Free energy of the Ising antiferromagnet on a three-dimensional net with coordination 4, 5 and 8

The infinite net has sites A, B, C and D in each cell (x,y,z). The bonds are A–A(0,1,0), A–B, A–D, A–D(0,0,−1), B–C, B–D(0,−1,0), B–D(−1,0,−1), C–C(0,1,0), C–D, C–D(−1,−1,0), D–D(0,1,0) and their translates, where a bare letter means cell 0. Each site has a spin + or −, and δᵢⱼ is 1 for equal spins and 0 otherwise. The Boltzmann weight has a factor (2/3)^δᵢⱼ for each bond. Up to a shift of the energy's zero, that is H = −ΣJσᵢσⱼ with βJ = −0.203. Z sums these weights on a box of N sites with free boundaries. Bound p = lim (ln Z)/N, which is −βf per site.

Bounds are rounded outwards (lower ones down, upper ones up). Gaps and percentages come from the printed numbers.

Label sublattices by x + y mod 2, and give the states +, − independent probabilities (7/9, 2/9) on A₀ and C₀; (2/9, 7/9) on A₁ and C₁; (1/4, 3/4) on B₀; (3/4, 1/4) on B₁; (1/7, 6/7) on D₀; (6/7, 1/7) on D₁. By Gibbs–Bogoliubov, p is at least any state's entropy plus its mean log weight, here 0.5080 + 0.8769 ln(2/3), so p ≥ 0.1524.

Order the sites by z, then y, then x, then letter, and write the weight as a product of one factor W per site, which depends on that site and on a few earlier ones, its shield. Summing over the last site turns its W into a number R(shield), and so on backwards, so each site multiplies Z by between min R and max R. Moving a positive factor from some sites in one W to their translates in another leaves p unchanged, and can make R more even. Each site is numbered 0, and its shield 1, 2, … is the first k of its list, but always includes those before the semicolon, with which it interacts.
A: A(0,−1,0), D(0,0,−1); D(0,−1,0), D(0,1,−1), D(−1,0,−1), D(−1,1,−1), D(−1,−1,0), C(0,−1,0), D(0,2,−1), D(−1,0,0)
B: A, D(0,−1,0), D(−1,0,−1); D(−1,−1,0), C(0,−1,0), D(−1,0,0), D(−1,1,−1), D(0,1,−1), D(−1,2,−1), D(0,2,−1)
C: B, C(0,−1,0), D(−1,−1,0); A, D(0,−1,0), D(−1,0,0), D(−1,1,−1), D(0,1,−1), D(−1,2,−1), D(0,2,−1)
D: C, A, D(0,−1,0); D(−1,1,−1), D(−1,0,0), D(0,1,−1), D(−1,2,−1), C(1,−1,0), D(1,−1,0), D(0,2,−1)
Shield states are listed up to reversing all spins.

With nothing moved, only the sites that interact with site 0 matter.
A: W = (2/3)^(δ₀₁ + δ₀₂), so R(++) = 4/9 + 1 = 13/9, R(+−) = 2×2/3 = 4/3.
B: W = (2/3)^(δ₀₁ + δ₀₂ + δ₀₃), so R(+++) = 8/27 + 1 = 35/27, R(++−) = R(+−+) = R(+−−) = 4/9 + 2/3 = 10/9.
C: W = (2/3)^(δ₀₁ + δ₀₂ + δ₀₃), so R(+++) = 8/27 + 1 = 35/27, R(++−) = R(+−+) = R(+−−) = 4/9 + 2/3 = 10/9.
D: W = (2/3)^(δ₀₁ + δ₀₂ + δ₀₃), so R(+++) = 8/27 + 1 = 35/27, R(++−) = R(+−+) = R(+−−) = 4/9 + 2/3 = 10/9.
Hence 4/3 × 10/9 × 10/9 × 10/9 ≤ e^(4p) ≤ 13/9 × 35/27 × 35/27 × 35/27, and 0.150 ≤ p ≤ 0.287.

At k = 4, move factors from 1,2 of A to 0,4 of A; 1,2 of B to 0,3 of A; 2,3 of B to 0,4 of D; 2,3 of D to 0,3 of A and 1,2 of D to 0,4 of C.
A: W = (2/3)^(δ₀₁ + δ₀₂) · (21/20)^(δ₀₄ − δ₁₂) · (13/12)^δ₀₃ · (12/11)^δ₀₃, so R(++++) = 0.5253 + 0.9524 ≈ 1.478, R(+++−) = 0.500 + 1 = 1.500, R(++−+) = 0.444 + 1.126 = 1.570, R(++−−) = 0.423 + 1.182 = 1.605, R(+−++) = R(+−−−) = 0.827 + 0.667 = 1.494, R(+−+−) = R(+−−+) = 0.788 + 0.700 = 1.488.
B: W = (2/3)^(δ₀₁ + δ₀₂ + δ₀₃) · (12/13)^(δ₁₂ + δ₂₃), so R(++++) = R(+++−) = 128/507 + 144/169 = 560/507, R(+−++) = R(+−+−) = 4/9 + 2/3 = 10/9, and otherwise R = 40/39.
C: W = (2/3)^(δ₀₁ + δ₀₂ + δ₀₃) · (12/11)^δ₀₄, so R(++++) = 32/99 + 1 = 131/99, R(+++−) = 8/27 + 12/11 = 412/297, R(++−+) = R(+−++) = R(+−−−) = 16/33 + 2/3 = 38/33, R(++−−) = R(+−+−) = R(+−−+) = 4/9 + 8/11 = 116/99.
D: W = (2/3)^(δ₀₁ + δ₀₂ + δ₀₃) · (13/12)^δ₀₄ · (11/12)^(δ₁₂ + δ₂₃), so R(++++) = 0.270 + 0.840 = 1.110, R(+++−) = 0.249 + 0.910 = 1.159, R(++−+) = R(+−−−) = 0.441 + 0.611 = 1.052, R(++−−) = R(+−−+) = 0.407 + 0.662 = 1.069, R(+−++) = 0.481 + 0.667 = 1.148, R(+−+−) = 0.4444 + 0.7222 ≈ 1.167.
Hence, rounding outwards, 1.477 × 40/39 × 38/33 × 1.052 ≤ e^(4p) ≤ 1.606 × 10/9 × 412/297 × 1.167, and 0.151 ≤ p ≤ 0.266.

Next, arbitrary moved factors are optimized for each side separately, the lower one by a local search. The upper bound is then the Markov entropy decomposition, which replaces the entropy per site by that of a site given its shield. Gaps are relative to Δ = p − 0.1356, the gain over uniformly random states, which is 0.0619 at the midpoint of the best bounds.
k | shield states | p ≥ | p ≤ | gap/Δ | time
2 | 14 | 0.150 | 0.287 | 221% | 0.05 s
3 | 16 | 0.150 | 0.258 | 174% | 0.06 s
4 | 32 | 0.159 | 0.244 | 137% | 0.08 s
5 | 64 | 0.177 | 0.225 | 78% | 0.09 s
6 | 128 | 0.182 | 0.214 | 52% | 0.1 s
7 | 256 | 0.186 | 0.212 | 42% | 0.2 s
8 | 512 | 0.189 | 0.208 | 31% | 0.2 s
9 | 1,024 | 0.190 | 0.207 | 27% | 0.6 s
10 | 2,048 | 0.192 | 0.203 | 18% | 2 s

The table's lower bounds first beat the product state's at k = 4. The Bethe approximation, 0.1918, lies 0.32% of Δ below the best lower bound. At k = 8, the upper bound is 0.287 with nothing moved, no better with one-site factors and 0.208 with pairs, as with all factors.

The local distribution that attains the k = 10 upper bound has, uncertified, ⟨δᵢⱼ⟩ = 0.351, against 0.319 in the product state. With the weight (2/3)^(δᵢⱼ) changed to w^(δᵢⱼ), w = 5/9 gives p ≤ 0.073 and w = 4/5 gives p ≤ 0.405. As p is convex in ln w, with slope (11/4)⟨δᵢⱼ⟩, chords to p ≥ 0.192 prove 0.23 ≤ ⟨δᵢⱼ⟩ ≤ 0.43, averaged over bonds. For the entropy s = p − (11/4)⟨δᵢⱼ⟩ ln(2/3) that means 0.44 ≤ s ≤ 0.69, out of ln 2 = 0.693.